Certifying the spin gap of a 12-site piece of the triangular lattice in the Hubbard model

The sites, with one orbital each, lie on a triangular grid:

   1
 2   3       4
   5       6   7
     8   9  10  11
  12

The 17 nearest-neighbour bonds are 1–2–3, 6–7, 8–9–10–11, 1–3, 2–5, 3–5, 4–6, 4–7, 5–8, 6–9, 6–10, 7–10, 7–11 and 8–12. The Hamiltonian is H = −t Σ hᵢⱼ + Σ εᵢnᵢ + U Σ nᵢ↑nᵢ↓, where hᵢⱼ = Σσ (c†ᵢσ cⱼσ + h.c.) hops along a bond. Here t = 1 and U = 3, so energies are in units of t. The site energy εᵢ is −3 on site 9, and 0 elsewhere.

For 10 electrons in this finite lattice model, E(S) is the lowest energy with total spin S. Which spin lies lowest, and by how much?

Bounds are rounded outwards (lower ones down, upper ones up). Gaps and ratios come from the rounded numbers.

The one-electron levels are −4.204, −2.675, −2.334, −1.021, −0.618, 0, 0.698, 1, 1.111, 1.497, 1.618 and 1.928, so 10 free electrons close a shell below a gap of 0.618. Site by site, the frontier orbitals are (0, 0, 0, 0.60, 0, 0.37, 0, 0, 0, −0.37, −0.60, 0) at −0.618 and (0.58, 0, 0, 0, −0.58, 0, 0, 0, 0, 0, 0, 0.58) at 0. The table has the first four of the six possible spins.

S | multiplets | free electrons | E(S) ≤ (Lanczos vector)
0 | 169,884 | −21.70 | −15.883
1 | 283,140 | −21.09 | −15.668
2 | 141,570 | −19.37 | −14.830
3 | 30,030 | −16.03 | −12.683

The trial states suggest Δ = E(1) − E(0) ≈ 0.215, but a positive lower bound on Δ needs a lower bound on E(1) above −15.883. We minimize ⟨H⟩ over moments for which ⟨A†B⟩ is a positive semidefinite matrix, and verify the dual solution in interval arithmetic. The sector enters as ⟨A†Z⟩ = 0 for Z = Σnᵢ − 10 and the total Sᶻ − S and S⁺, which annihilate a multiplet's top state. Moments are averaged over the four permutations of the sites that preserve H. Rung 0 draws A and B from 1, cᵢσ, nᵢ, nᵢ↑nᵢ↓, cᵢ↑cᵢ↓ and the spins Sᵢ, and each later rung adds a family, all together with adjoints, spin-rotated images and i ↔ j.

rung | added | moments | seconds | E(0) ≥ | E(1) ≥ | Δ ≥ | Δ ≤
0 | – | 295 and 538 | 0.2 | −20.042 | −19.590 | −3.707 | 4.374
1 | nᵢ↓cᵢ↑ on the 12 sites | 412 and 772 | 0.3 | −16.800 | −16.483 | −0.600 | 1.132
2 | Sᶻᵢcⱼ↑ + S⁻ᵢcⱼ↓ on the 17 bonds | 942 and 1888 | 3.3 | −16.252 | −16.024 | −0.141 | 0.584
3 | Sᶻᵢcₖ↑ + S⁻ᵢcₖ↓ on the 14 pairs i, k two bonds apart | 1731 and 3643 | 17 | −16.080 | −15.905 | −0.022 | 0.412

No rung proves Δ > 0: the last leaves 0.237 between the bounds on E(1), which is 1.1 times the expected gap. The differences of each rung's two lower bounds, 0.317, 0.228 and 0.175 from rung 1 on, are only estimates. At rung 2, a rotation-invariant mixture with only ⟨S²⟩ ≥ 2 has 942 moments and gives E(1) ≥ −16.252, a loss of 0.228. Keeping Sᶻ = 1 but dropping the condition on S⁺ gives −16.024, with no loss at these digits.

Some uncertified moments at rung 3, beside the symmetry-averaged trial states', are:

moment | S = 0, optimum | S = 0, trial | S = 1, optimum | S = 1, trial
⟨Sᶻ₁⟩ | 0.000 | 0.000 | 0.194 | 0.227
⟨Sᶻ₂⟩ | 0.000 | 0.000 | −0.015 | −0.024
⟨Sᶻ₄⟩ | 0.000 | 0.000 | 0.152 | 0.216
⟨Sᶻ₅⟩ | 0.000 | 0.000 | 0.167 | 0.190
⟨Sᶻ₆⟩ | 0.000 | 0.000 | 0.048 | 0.062
⟨Sᶻ₇⟩ | 0.000 | 0.000 | −0.010 | −0.040
⟨Sᶻ₈⟩ | 0.000 | 0.000 | 0.009 | −0.062
⟨Sᶻ₉⟩ | 0.000 | 0.000 | 0.020 | −0.019
⟨h₁₂⟩ | 0.996 | 1.038 | 0.949 | 0.935
⟨h₂₃⟩ | 1.215 | 1.199 | 1.241 | 1.264
⟨h₂₅⟩ | 0.800 | 0.778 | 0.811 | 0.806
⟨h₄₆⟩ | 1.127 | 1.310 | 0.990 | 0.852
⟨h₄₇⟩ | 0.910 | 0.882 | 0.915 | 0.962
⟨h₅₈⟩ | 0.968 | 0.975 | 0.911 | 0.909
⟨h₆₇⟩ | 0.827 | 0.866 | 0.806 | 0.771
⟨h₆₉⟩ | 0.776 | 0.722 | 0.795 | 0.865
electrons per orbital at −1.021 | 1.713 | 1.758 | 1.558 | 1.786
electrons per orbital at −0.618 | 1.503 | 1.834 | 1.281 | 0.993
electrons per orbital at 0.000 | 0.581 | 0.178 | 0.914 | 0.992
electrons per orbital at 0.698 | 0.133 | 0.122 | 0.190 | 0.152

For other values of U the first rungs give these lower bounds on Δ.

U | E(0) ≤ | E(1) ≤ | difference | rung 1 | rung 2
−8 | −50.729 | −46.052 | 4.677 | 2.831 | 3.371
−2 | −27.235 | −26.133 | 1.102 | 0.683 | 0.844
1 | −19.459 | −18.985 | 0.474 | 0.313 | 0.418
2 | −17.528 | −17.179 | 0.349 | −0.141 | 0.154
4 | −14.525 | −14.448 | 0.077 | −1.033 | −0.423
8 | −11.784 | −11.851 | −0.067 | −1.683 | −0.754
16 | −10.077 | −10.135 | −0.058 | −1.787 | −0.772